Casimir bounds for a Heisenberg magnet on a 3 × 3 torus

Site i has spin sᵢ and spin vector Sᵢ (ħ = 1). Enclose the lowest eigenvalue E₀ of
  H = 2S₁·S₂ + 4S₁·S₃ + 3S₁·S₄ + 3S₁·S₇ + 2S₂·S₃ + 2S₂·S₅ + 2S₂·S₈ + 3S₃·S₆ + 3S₃·S₉ + 3S₄·S₅ + 4S₄·S₆ + 4S₄·S₇ + 3S₅·S₆ + 4S₅·S₈ + 4S₆·S₉ + 3S₇·S₈ + 4S₇·S₉ + 3S₈·S₉, with all spins 1/2

Bounds are rounded outwards (lower ones down, upper ones up). Percentages come from the rounded numbers as printed.

Giving each term its own lowest eigenvalue, E₀ ≥ −42. Larger blocks can do better, and the addition of angular momenta solves some of them.

If the spins of two groups of sites add up to p ≥ q, the scalar product of their spin vectors is at least −q(p + 1). Allowing stars (a site with some of its neighbours), write H as the sum of the left sides in
  S₁·(S₂ + S₃) ≥ −(1/2)·2 = −1
  S₁·(S₂ + S₃ + S₄ + S₇) ≥ −(1/2)·3 = −3/2
  S₃·(S₁ + S₂) ≥ −1
  S₃·(S₁ + S₂ + S₆ + S₉) ≥ −3/2
  2S₄·(S₁ + S₅ + S₆ + S₇) ≥ −2·(1/2)·3 = −3
  S₅·(S₂ + S₈) ≥ −1
  S₅·(S₂ + S₄ + S₆ + S₈) ≥ −3/2
  2S₆·(S₃ + S₄ + S₅ + S₉) ≥ −3
  2S₇·(S₁ + S₄ + S₈ + S₉) ≥ −3
  S₈·(S₂ + S₅) ≥ −1
  S₈·(S₂ + S₅ + S₇ + S₉) ≥ −3/2
  2S₉·(S₃ + S₆ + S₇ + S₈) ≥ −3
The shared terms add up: 1 + 1 = 2 for S₁·S₂, S₂·S₃, S₂·S₅, S₂·S₈; 1 + 1 + 1 + 1 = 4 for S₁·S₃, S₅·S₈; 1 + 2 = 3 for S₁·S₄, S₁·S₇, S₃·S₆, S₃·S₉, S₅·S₆, S₈·S₉; 2 + 1 = 3 for S₄·S₅, S₇·S₈; 2 + 2 = 4 for S₄·S₆, S₄·S₇, S₆·S₉, S₇·S₉. So E₀ ≥ −22.

Over all pairs of a group with total spin S, Σ Sᵢ·Sⱼ = [S(S+1) − Σ sᵢ(sᵢ+1)]/2. Allowing fully connected groups, write H as the sum of the left sides in
  2S₁·S₃ ≥ −2·(1/2)·(3/2) = −3/2
  2S₅·S₈ ≥ −3/2
  S₄·(S₆ + S₇) ≥ −1
  S₉·(S₆ + S₇) ≥ −1
  2[S₁·S₂ + S₁·S₃ + S₂·S₃] ≥ 2(3/4 − 3·(3/4))/2 = −3/2
  3[S₁·S₄ + S₁·S₇ + S₄·S₇] ≥ 3(3/4 − 3·(3/4))/2 = −9/4
  2[S₂·S₅ + S₂·S₈ + S₅·S₈] ≥ −3/2
  3[S₃·S₆ + S₃·S₉ + S₆·S₉] ≥ −9/4
  3[S₄·S₅ + S₄·S₆ + S₅·S₆] ≥ −9/4
  3[S₇·S₈ + S₇·S₉ + S₈·S₉] ≥ −9/4
Here 2 + 2 = 4 for S₁·S₃, S₅·S₈; 1 + 3 = 4 for S₄·S₆, S₄·S₇, S₆·S₉, S₇·S₉. So E₀ ≥ −17. Allowing bipartite blocks (two groups with every bond between them) gains nothing.

For an upper bound, take 2a + 2b + c + d, where a = (1,3)(4,6)(5,8)(7,9), b = (1,3)(4,7)(5,8)(6,9), c = (1,3)(4,5)(6,9)(7,8), d = (1,4)(3,6)(5,8)(7,9) are products of singlets (↑↓ − ↓↑)/√2, with the free spin up. Between two of them, Sᵢ·Sⱼ is −3/4 or 3/4 times the overlap if their bonds link i to j in an odd or even number of steps, and otherwise 0. So
  ⟨a|H|a⟩ = (3/4)(−4 − 4 − 4 − 4) = −12
  ⟨a|b⟩ = 1/2, ⟨a|H|b⟩ = (3/8)(−4 − 4 − 4 − 4 − 4 − 4) = −9
  ⟨a|c⟩ = 1/4, ⟨a|H|c⟩ = (3/16)(−4 − 3 − 4 − 4 + 3 − 4 − 4 − 3 − 4 + 3) = −9/2
  ⟨a|d⟩ = 1/2, ⟨a|H|d⟩ = (3/8)(−4 − 3 − 3 − 4 − 4 − 4) = −33/4
  ⟨b|H|b⟩ = (3/4)(−4 − 4 − 4 − 4) = −12
  ⟨b|c⟩ = 1/2, ⟨b|H|c⟩ = (3/8)(−4 − 3 − 4 − 4 − 4 − 3) = −33/4
  ⟨b|d⟩ = 1/4, ⟨b|H|d⟩ = (3/16)(−4 − 3 + 3 − 3 + 3 − 4 − 4 − 4 − 4 − 4) = −9/2
  ⟨c|H|c⟩ = (3/4)(−4 − 3 − 4 − 3) = −21/2
  ⟨c|d⟩ = 1/8, ⟨c|H|d⟩ = (3/32)(−4 − 3 + 3 − 3 + 3 − 3 − 4 − 4 + 3 − 4 − 4 − 3 − 4 + 3) = −9/4
  ⟨d|H|d⟩ = (3/4)(−3 − 3 − 4 − 4) = −21/2
and ⟨H⟩ = [4·(−12) + 8·(−9) + 4·(−9/2) + 4·(−33/4) + 4·(−12) + 4·(−33/4) + 4·(−9/2) − 21/2 + 2·(−9/4) − 21/2]/[4 + 8·(1/2) + 4·(1/4) + 4·(1/2) + 4 + 4·(1/2) + 4·(1/4) + 1 + 2·(1/8) + 1] = −394/27 ≤ −14.5925.

Hence −17 ≤ E₀ ≤ −14.5925, a gap of 16% of the trial energy's depth below the spectrum's mean (at 0). Numerically (uncertified) E₀ ≈ −14.9263, so the lower bound has 86% of the slack.